Is there a bond in the 3dσ state of an electron and the charges 1 and 0.5?

An electron in ℝ³ has H = −½Δ − 1/r_A − 0.5/r_B in atomic units, with A and B fixed R apart. In ξ = (r_A+r_B)/R and η = (r_B−r_A)/R, the level that becomes 3d in the united atom, 3dσ, has axial angular momentum m = 0, no node in ξ and 2 nodes in η. With its energy E(R), does W = E + 0.5/R have a well, or dip under its limit at infinite R?

Bounds are rounded outwards (lower ones down, upper ones up), with the well's depth rounded down and distances after "good to" up. The percentage comes from the printed numbers.

1sσ, 2pσ and 3dσ never cross, so at large R they end at −1/2 (n = 1 on A), −1/8 (n = 1 on B) and −1/8 (n = 2 on A) (in a tie B's state is lower, as it feels the larger neighbour), 3dσ with parabolic numbers n₁ = 0, n₂ = 1. There W ≈ −1/8 − 3/(2R²) − 3/R³ (uncertified), which attracts at long range through the n = 2 state's dipole in the field of charge 0.5.

With E = −2p²/R², 2r_Ar_B(H−E) is the sum of X = −∂(ξ²−1)∂ + p²(ξ²−1) − 1.5Rξ on ξ > 1 and Y = −∂(1−η²)∂ + p²(1−η²) − 0.5Rη on |η| < 1. X's lowest eigenvalue α and Y's third β grow with p and cancel at the level, so 3dσ lies above a trial energy exactly when α + β > 0 there. On Laguerre and Legendre series, X and Y are diagonal plus a sum of squares. Dropping the squares beyond a cut gives exact floors under α and β, and zeroing the coefficients beyond it gives ceilings.
An uncertified scan of the curve suggests three distances, and their energies the trial value W = −0.133, where p² = 0.25R + 0.0665R²:
R = 12, p² ≈ 12.576: α ≥ −12.624 and β ≥ 12.632, so α + β ≥ 0.008.
R = 14, p² ≈ 16.534: α ≤ −14.614 and β ≤ 14.604, so α + β ≤ −0.01.
R = 16, p² ≈ 21.024: α ≥ −16.6 and β ≥ 16.7, so α + β ≥ 0.1.
So W is under −0.133 at 14 but above it at 12 and 16, and has a minimum between. Shorter cuts at N Laguerre and L Legendre terms show how many that takes:
N | L | W(12) ≥ | W(14) ≤ | W(16) ≥ | well? | time
2 | 4 | −0.16469 | −0.11527 | −0.29329 | undecided | 10 ms
2 | 6 | −0.13924 | −0.13191 | −0.15016 | undecided | 10 ms
2 | 8 | −0.13299 | −0.13310 | −0.13249 | yes | 10 ms
2 | 10 | −0.13293 | −0.13311 | −0.13195 | yes | 10 ms
3 | 10 | −0.13288 | −0.13312 | −0.13193 | yes | 10 ms

Closer triples narrow it. W(13.2) is at least 1.1×10⁻⁶ under W(13) and 2.0×10⁻⁵ under W(13.4). W(13.1) is at least 2.1×10⁻⁷ under W(13.08) and 1.5×10⁻⁸ under W(13.12). So a minimum lies within 0.02 of 13.1, where W ≤ −0.13331.

Here are more enclosures along 3dσ. The kinetic energy T, and W's slope, which the virial theorem gives as −(W+T)/R from unrounded values, are uncertified.
R | E | W + 1/8 | T | slope
7.9 | [−0.1764, −0.1763] | [0.0118, 0.0120] | 0.203 | −0.011
10 | [−0.17836, −0.17835] | [−0.00336, −0.00335] | 0.169 | −0.0041
13.2 | [−0.17120, −0.17119] | [−0.00833, −0.00831] | 0.133 | 5×10⁻⁵
16 | [−0.16317, −0.16316] | [−0.00692, −0.00691] | 0.121 | 0.00070
21 | [−0.15279, −0.15278] | [−0.00399, −0.00397] | 0.120 | 0.00042
33 | [−0.14165, −0.14164] | [−0.00150, −0.00148] | 0.123 | 9.5×10⁻⁵
50 | [−0.13563, −0.13562] | [−0.00063, −0.00062] | 0.124 | 2.6×10⁻⁵

To cover the gaps between these points, note that the product RE falls as R grows, with slope −T. So a floor under E at R keeps W ≥ −0.14 inwards as far as (RE + 0.5)/(−0.14):
E(50) ≥ −0.136 gives RW ≥ −6.3, good to 45.
E(45) ≥ −0.137 gives RW ≥ −5.665, good to 40.5.
E(40.5) ≥ −0.139 gives RW ≥ −5.1295, good to 36.7.
E(36.7) ≥ −0.14 gives RW ≥ −4.638, good to 33.2.
E(33.2) ≥ −0.142 gives RW ≥ −4.2144, good to 30.2.
E(30.2) ≥ −0.144 gives RW ≥ −3.8488, good to 27.5.
E(27.5) ≥ −0.146 gives RW ≥ −3.515, good to 25.2.
E(25.2) ≥ −0.148 gives RW ≥ −3.2296, good to 23.1.
E(23.1) ≥ −0.15 gives RW ≥ −2.965, good to 21.2.
E(21.2) ≥ −0.153 gives RW ≥ −2.7436, good to 19.6.
In all, 28 steps reach 0, the shortest 0.60 long at R = 12.4. W ≥ −0.1345 takes 68 steps (0.6 s). W ≥ −0.1335 takes 159 steps (1.4 s).

So the least W for R ≤ 50 is in [−0.1335, −0.13331], a gap of 2.3% of the depth 0.00831 that comes next. 3dσ is bound by at least 0.00831 hartree (0.22 eV) against −1/8. Multiplying both charges by t, at R/t, multiplies E by t² and the repulsion by t³, so it stays bound for t < 1 + 0.00831×13.1/0.5, which is at least 1.21.